One qubit and three modes with tilted, transverse and quadrature coupling

With Pauli matrices X, Y, Z and untruncated oscillators a, b and c, in units of a's quantum,
H = Z + a†a + 1.5b†b + 1.5c†c + (0.5X + 0.25Z)(a + a†) + X(b + b†) + [0.4iYc† + h.c.].
Bound the ground energy E from below, by sums of squares and by constraints on the ground state's moments.

Bounds are rounded outwards (lower ones down, upper ones up). Gaps and percentages come from the printed numbers, unless stated otherwise.

H is real. A Ritz state with up to 10 quanta gives E ≤ −1.53641496, which is S ≈ 0.536 below the uncoupled level at −1.000. Dropping the squares A†A with A = 0.5X + 0.25Z + a, 1.5A†A with A = (2/3)X + b and 1.5A†A with A = (4/15)iY + c leaves −1303/1200 + Z, so E ≥ −2.0859, a gap of 1.0 S.

Any other squares A†A may be dropped too, if what remains acts on the qubit alone. Letting A combine a, a†, b, b†, c, c† and qubit operators of the same symmetry gives −1.6398, closing 81% of that gap. Further terms in A, the best pair first, with the runners-up in brackets:
Zb and Zb†: −1.5830, 92% closed (in their place, the pair with Za would reach about −1.6061 and that with iYa −1.6175).
Xa and Xa†: −1.5632, 95% closed (in their place, the pair with iYa would reach about −1.5705 and that with iYb −1.5713).
Za and Za†: −1.5560, 96% closed (in their place, the pair with Xb would reach about −1.5578 and that with Zc −1.5586).
iYa and iYa†: −1.5508, 97% closed (in their place, the pair with Zc would reach about −1.5526 and that with Xb −1.5533).
Zc and Zc†: −1.5481, 98% closed (in their place, the pair with iYb would reach about −1.5484 and that with Xb −1.5497).

Pruned and rounded, such a certificate is H = R + Σ Qᵢⱼvᵢ†vⱼ, with Q positive semidefinite and given by its lower triangle:
v = (1, X, iY, a, a†, b, c, c†, Xa, Zb, Zb†),
Q = [0.099; 0, 0.426; −0.085, −0.5, 0.929; −0.026, 0.14, −0.076, 0.191; 0.005, 0.091, −0.076, 0, 0.038; 0, 0, 0, 0, 0, 0.001; 0.001, −0.091, 0.271, −0.016, −0.023, 0, 1.477; −0.001, 0.091, −0.129, 0.023, 0.016, 0, 0, 0.023; 0.269, 0.021, −0.25, 0, 0, 0, 0, 0, 0.771; 0.001, −0.199, 0.796, 0.057, 0.046, 0, 0.038, −0.1, 0, 1.39; −0.001, −0.199, 0.204, −0.046, −0.057, 0, 0.1, −0.038, 0, 0, 0.109].
Expanding reproduces H's terms with oscillators, for example:
Xa: 0.269 + 0.14 + 0.091 = 0.5
Za: 0.25
Xb: 0.796 + 0.204 = 1
iYc: −0.271 − 0.129 = −0.4
a†a: 0.191 + 0.038 + 0.771 = 1
b†b: 0.001 + 1.39 + 0.109 = 1.5
c†c: 1.477 + 0.023 = 1.5
a: −0.026 + 0.005 + 0.021 = 0
c: 0.001 − 0.001 = 0
iYa: 0.076 − 0.076 = 0
What remains is R = −1.624, so E ≥ −1.624. This short version closes 84% of the first gap.

Allowing every A that is linear in the oscillators is the same as minimizing ⟨H⟩ over moments of degree 2 with all ⟨A†A⟩ ≥ 0, and gives −1.5459. An eigenstate also has ⟨[H, O]⟩ = 0, which that optimum violates. Of the most violated cases, these four gain most, with shares from unrounded bounds:
[H, Xb] = −1 − 1.5Xb + 2iYb + 0.5i(Yab + Ya†b) − 0.8(Zbc − Zc†b) has the mean 0.037. Imposed alone, it closes 5.0% of what is left.
[H, Zb] = −iY − 1.5Zb − i(Yab + Ya†b) − 2i(Yb² + Yb†b) + 0.8(Xbc − Xc†b) has the mean 0.029. Imposed alone, it closes 2.2% of what is left.
[H, Xa] = −0.5 + 0.25iY − Xa + 2iYa + 0.5i(Ya² + Ya†a) − 0.8(Zac − Zc†a) has the mean 0.022. Imposed alone, it closes 1.9% of what is left.
[H, iYb] = −Z + 2Xb − 1.5iYb + 0.5(Xab + Xa†b) − Zab − Za†b − 2(Zb² + Zb†b) has the mean 0.045. Imposed alone, it closes 1.8% of what is left.
A ground state has ⟨O†[H, O]⟩ ≥ 0 as well, since O cannot lower its energy. The cases that limit the fourth moments are
O = a²: ⟨Xa†²a + 0.5Za†²a + 2a†²a²⟩ ≤ 0.
O = ab: ⟨Xa†b†a + 0.5Xa†b†b + 0.25Za†b†b + 2.5a†b†ab⟩ ≤ 0.
O = ac: ⟨0.4iYa†c†a + 0.5Xa†c†c + 0.25Za†c†c + 2.5a†c†ac⟩ ≤ 0.
O = b²: ⟨2Xb†²b + 3b†²b²⟩ ≤ 0.
O = bc: ⟨0.4iYb†c†b + Xb†c†c + 3b†c†bc⟩ ≤ 0.
O = c²: ⟨0.8iYc†²c + 3c†²c²⟩ ≤ 0.

In the table O runs over the products whose commutator fits the degree, and ⟨Oᵢ†[H, Oⱼ]⟩ is a positive matrix.
constraints | moments | lower bound | gap/S | time
degree 2: squares | 59 | −1.5459 | 0.018 | 20 ms
and [H, O] | 59 | −1.5411 | 0.0087 | 20 ms
and O†[H, O] | 59 | −1.5411 | 0.0087 | 30 ms
degree 4: squares alone | 429 | −1.5459 | 0.018 | 0.4 s
and O†[H, O] for O = a², ab, ac, b², bc, c² | 429 | −1.53667 | 4.8e-4 | 0.3 s
and [H, O] | 429 | −1.53652 | 2.0e-4 | 0.5 s
and O†[H, O] | 429 | −1.53641501 | 9.3e-8 | 0.9 s
Squares of degree 4 alone gain nothing, as their quartic terms cannot cancel. The solver's residuals are bounded with the ground state's ‖aᵏψ‖ ≤ 0.75ᵏ, ‖bᵏψ‖ ≤ (2/3)ᵏ and ‖cᵏψ‖ ≤ (4/15)ᵏ, which follow from taking those powers for O. Maximizing ⟨H⟩ under the last row's constraints gives E ≤ −1.5364138 with no trial state.

With ⟨H⟩ held below the Ritz bound, the sixth row encloses these moments of the equal mixture of ground states:
moment | first row's optimum (uncertified) | proved
⟨Z⟩ | −0.724 | [−0.7356, −0.7353]
⟨Xa⟩ | −0.300 | [−0.2854, −0.2850]
⟨Za⟩ | −0.227 | [−0.2359, −0.2354]
⟨Xb⟩ | −0.400 | [−0.3788, −0.3785]
⟨iYc⟩ | 0.085 | [0.0847, 0.0849]
⟨a²⟩ | 0.207 | [0.2013, 0.2017]
⟨a†a⟩ | 0.164 | [0.1592, 0.1597]
⟨b†b⟩ | 0.189 | [0.1702, 0.1705]
⟨c†c⟩ | 0.009 | [0.0081, 0.0083]